A particle on a graph of six sites and six bonds with two leads

A particle hops with amplitude −1 along the bonds 1–2, 2–3, 2–4, 4–5, 4–6, 5–6, and along semi-infinite chains: one at site 1 and one at site 3. The graph's sites have energies ε, and the chains' sites 0. Is the bottom of the spectrum, E₀, a bound state below the band edge −2?
  (a) ε = (0, 0, 0, 0, 0, 0)
  (b) ε = (0, 2, 3, 1, 1, 1)
  (c) ε = (1, 3, 3, 2, 0, 1)
  (d) ε = (−1, 0, 1, −1, −1, 0)

Bounds are rounded outwards (lower ones down, upper ones up). Percentages come from the rounded numbers as printed.

(a) No hopping is positive, so for any positive ψ, H minus the ratios Hψ/ψ is a sum of squares. The least ratio is therefore a lower bound, even if ψ is not normalizable. Let ψ change by a factor x with each step out along a chain, where the ratio is then −x − 1/x. With x = 4/7 and ψ = (13, 23, 13, 28, 21, 21), Hψ on the graph is
  −23 − 52/7 = −213/7, −13 − 13 − 28 = −54, −23 − 52/7 = −213/7, −23 − 21 − 21 = −65, −28 − 21 = −49, −28 − 21 = −49
The least ratio is −54/23 there and −65/28 outside, so E₀ ≥ −54/23 ≥ −2.3479.

For an upper bound, take x = 4/7 and ψ = (4, 7, 4, 8, 6, 6). A chain at site i has the amplitudes ψᵢx, ψᵢx², …, which add ψᵢ²x²/(1 − x²) to the squared norm and −2ψᵢ²x/(1 − x²) to the energy. Over the chains Σψᵢ² = 32, so ⟨H⟩ = [−2(28 + 28 + 56 + 48 + 48 + 36) − 32·(56/33)]/[217 + 32·(16/33)] ≤ −2.3323. As that is below −2, the particle binds.

Hence −2.3479 ≤ E₀ ≤ −2.3323, a gap of 4.7% of the trial state's binding energy (2.3323 − 2 = 0.3323). Numerically (uncertified) E₀ ≈ −2.3330, so the lower bound has 96% of the slack.

(b) With x = 1 and ψ = (3, 2, 1, 3, 2, 2), Hψ is
  −2 − 3 = −5, 4 − 3 − 1 − 3 = −3, 3 − 2 − 1 = 0, 3 − 2 − 2 − 2 = −3, 2 − 3 − 2 = −3, 2 − 3 − 2 = −3
The least ratio is −5/3 there and −2 outside, so E₀ ≥ −2. So nothing binds below the band. Long waves on a chain approach −2, so E₀ = −2.

(c) With x = 1 and ψ = (1, 1, 1, 2, 3, 2), Hψ is
  1 − 1 − 1 = −1, 3 − 1 − 1 − 2 = −1, 3 − 1 − 1 = 1, 4 − 1 − 3 − 2 = −2, −2 − 2 = −4, 2 − 2 − 3 = −3
The least ratio is −3/2 there and −2 outside, so E₀ ≥ −2. So nothing binds below the band. Long waves on a chain approach −2, so E₀ = −2.

(d) With x = 2/5 and ψ = (10, 15, 5, 29, 24, 18), Hψ is
  −10 − 15 − 4 = −29, −10 − 5 − 29 = −44, 5 − 15 − 2 = −12, −29 − 15 − 24 − 18 = −86, −24 − 29 − 18 = −71, −29 − 24 = −53
The least ratio is −86/29 there and −29/10 outside, so E₀ ≥ −86/29 ≥ −2.9656.

For an upper bound, take x = 2/5 and ψ = (2, 3, 1, 6, 5, 4). Over the chains Σψᵢ² = 5, so ⟨H⟩ = [−2(6 + 3 + 18 + 30 + 24 + 20) − 4 + 1 − 36 − 25 − 5·(20/21)]/[91 + 5·(4/21)] = −5686/1931 ≤ −2.9445. As that is below −2, the particle binds.

Hence −2.9656 ≤ E₀ ≤ −2.9445, a gap of 2.2% of the trial state's binding energy (2.9445 − 2 = 0.9445). Numerically E₀ ≈ −2.9480, so the lower bound has 83% of the slack.